Josephson array at offset charge 1/4 on the ruby lattice: moment bootstrap

On the infinite ruby lattice (the 3.4.6.4 tiling), each site has a phase θ and an integer charge n = −i∂/∂θ. A site has 2 hexagon bonds and 2 triangle bonds. With ν = n − 1/4 and θ_ij = θ_i − θ_j,
H = ½ Σ ν_i² − (2/3) Σ_hexagon cos θ_ij − (1/3) Σ_triangle cos θ_ij.
Bound the ground-state energy per site, e.

Bounds and proved ranges are rounded outwards (lower ends down, upper ends up). Gaps come from the rounded bounds.

A first lower bound is an uncertainty relation. Let C + iS = (2/3) Σ_hexagon exp i(θ − θ_j) + (1/3) Σ_triangle exp i(θ − θ_j) around a site, so that C² + S² ≤ 4. For A = ν − i(0.4)S, A†A ≥ 0 reads ν² ≥ 0.4C − 0.16S². A site's energy is at least ½ν² − ½C ≥ 0.08C² − 0.3C − 0.32, so e ≥ −0.60125. Using instead ν² ≥ 1/16 and C ≤ 2 gives −31/32.

Trial states give the upper bounds −0.355 from a mean-field product with ⟨n⟩ = 0.24 and |⟨exp iθ⟩| = 0.79; −0.368 from a product of clusters of 4 sites.

The bootstrap works with the moments of a large periodic lattice's ground state, which stays a ground state when averaged over the space group, complex conjugation and the global phase. Let 1 be a neighbour of site 0 across a hexagon bond and 2 be a neighbour across a triangle bond, with a prime for another such neighbour, and average over the choices. Products are Weyl-ordered. Then
e = ½⟨ν²⟩ − (2/3)⟨cos(θ₀ − θ₁)⟩ − (1/3)⟨cos(θ₀ − θ₂)⟩.
Minimizing this under constraints that the ground state obeys gives a lower bound. For any operators O, the matrix ⟨O†O′⟩ is positive (positivity), and ⟨[H, O]⟩ = 0 (stationarity). As no O can lower the energy, the matrix G(O, O′) = ½⟨O†[H, O′] + O′†[H, O]⟩ is positive too (stability). For example,
⟨[H, ν₀ exp i(θ₀ − θ₁)]⟩ = −1/3 − (1/3)⟨cos(θ₁ − θ₁′)⟩ − (1/3)⟨cos(θ₁ − θ₂)⟩ − ⟨ν₀ν₁ cos(θ₀ − θ₁)⟩ + ⟨ν₀² cos(θ₀ − θ₁)⟩ + (1/3)⟨cos(2θ₀ − 2θ₁)⟩ + (1/3)⟨cos(2θ₀ − θ₁ − θ₁′)⟩ + (1/3)⟨cos(2θ₀ − θ₁ − θ₂)⟩ = 0
⟨[H, ν₀ exp i(θ₀ − θ₂)]⟩ = −1/6 − (2/3)⟨cos(θ₁ − θ₂)⟩ − (1/6)⟨cos(θ₂ − θ₂′)⟩ − ⟨ν₀ν₂ cos(θ₀ − θ₂)⟩ + ⟨ν₀² cos(θ₀ − θ₂)⟩ + (1/6)⟨cos(2θ₀ − 2θ₂)⟩ + (2/3)⟨cos(2θ₀ − θ₁ − θ₂)⟩ + (1/6)⟨cos(2θ₀ − θ₂ − θ₂′)⟩ = 0
G(exp(iθ), exp(iθ)) = 1/2 + ⟨ν⟩
G(exp(−iθ), exp(−iθ)) = 1/2 − ⟨ν⟩
G(exp i(θ₀ − θ₁), exp i(θ₀ − θ₁)) = 1

The first rung is positivity for the operators 1, ν₀, and ν_j and exp ±iθ_0j for the 4 neighbours j of site 0. Later rungs add stationarity and stability, which grow with the moments in use, and these groups of operators (not counting any that the first rung has):
phases (25 operators): exp iθ within three steps
far (30 operators): ν and exp iθ_ij on bonds with an end within one step
two-step (28 operators): exp iθ_ik for two-step paths ijk that contain site 0
doubles (44 operators): exp 2iθ_ij on bonds at site 0, and exp ±i(θ_ji + θ_jk) for paths ijk that contain site 0
kicks (52 operators): exp iθ_i times 1, ν_i, ν_j or exp iθ_ij, and adjoints, on the same bonds
currents (16 operators): ν_i exp ±iθ_ij there
integers: ⟨O†N(N − 1)O′⟩ is positive for phase factors O, as N = n₀ or n₀ + n_j is a whole number
Each dual certificate is checked in interval arithmetic. Its residual is controlled by a priori bounds from ⟨ν²⟩ ≤ 2.1, which holds because e is at most the energy of n = 0.

Each row keeps the earlier constraints. Where there was a choice, the first column shows the gap that each candidate would leave, and the best was taken. Gaps to −0.368 are relative to the best trial state's gain over the state n = 0, which is 1/32 + 0.368 ≈ 0.399.
gap if added | added | moments | largest matrix | e ≥ | gap | seconds (other candidates excluded)
– | first rung | 26 | 14 | −0.505 | 34% | 0.02
phases 34%, far 30%, two-step 27%, doubles 21%, kicks 19%, currents 19%, integers 34%, stationarity 34%, stability 34% | kicks | 104 | 26 | −0.444 | 19% | 0.05
phases 19%, far 16%, two-step 18%, doubles 19%, currents 19%, integers 19%, stationarity 19%, stability 19% | far | 185 | 44 | −0.432 | 16% | 0.1
phases 16%, two-step 16%, doubles 16%, currents 14%, integers 16%, stationarity 15%, stability 16% | currents | 277 | 60 | −0.424 | 14% | 0.2
phases 14%, two-step 13%, doubles 12%, integers 14%, stationarity 13%, stability 14% | doubles | 729 | 104 | −0.414 | 12% | 1
phases 12%, two-step 11%, integers 12%, stationarity 11%, stability 12% | two-step | 1051 | 130 | −0.411 | 11% | 2
phases 11%, integers 11%, stationarity 11%, stability 11% | stationarity | 1051 | 130 | −0.411 | 11% | 2
phases 11%, integers 11%, stability 11% | phases | 1114 | 130 | −0.411 | 11% | 2
integers 11%, stability 11% | integers | 1401 | 130 | −0.411 | 11% | 3
– | stability | 1704 | 130 | −0.411 | 11% | 5
The last rung has 125 stationarity equations. Its gap is 14% without currents, 13% without far, 12% without doubles and still 11% without any one of two-step, stationarity, kicks, phases, integers or stability.

Some optimal moments of the first and last rungs follow. They are uncertified, and quantities at an optimum use their unrounded values. Extremizing a moment on the last rung, with the energy held below the best trial state's, proves a range for it. A dash marks a first-rung moment that isn't in e, or a range that wasn't calculated.
moment | first rung | last rung | proved range
⟨ν⟩ | – | 0.00 | −0.15 to 0.18
⟨ν²⟩ | 0.37 | 0.50 | 0.42 to 0.68
⟨cos(θ₀ − θ₁)⟩ | 0.69 | 0.67 | 0.57 to 0.72
⟨cos(θ₀ − θ₂)⟩ | 0.676 | 0.644 | –
⟨ν₀ν₁⟩ | – | −0.117 | –
⟨cos(2θ₀ − 2θ₁)⟩ | – | 0.204 | –
The mean charge ⟨n⟩ = ⟨ν⟩ + 1/4 is strictly between 0 and 1, which excludes a Mott insulator of integer filling. In all, −0.411 ≤ e ≤ −0.368. Fitted to the last rung's moments, the operator A ≈ ν₀ − 0.47i Σ_hexagon sin θ_0j − 0.33i Σ_triangle sin θ_0j + 0.056i Σ_hexagon sin 2θ_0j + 0.047i Σ_triangle sin 2θ_0j has ⟨A†A⟩ = 0.014 before rounding, against 0.50 for its first term alone, so its square is a nearly tight constraint.

With kicks, far, currents, doubles and two-step added, at other Josephson couplings:
factor | e ≥ | trial state's e | ⟨ν⟩
1/4 | −0.023 | 0.015 | −0.28 to 0.28
1/2 | −0.118 | −0.079 | −0.28 to 0.28
2 | −1.129 | −1.083 | −0.31 to 0.31
4 | −2.735 | −2.658 | −0.40 to 0.40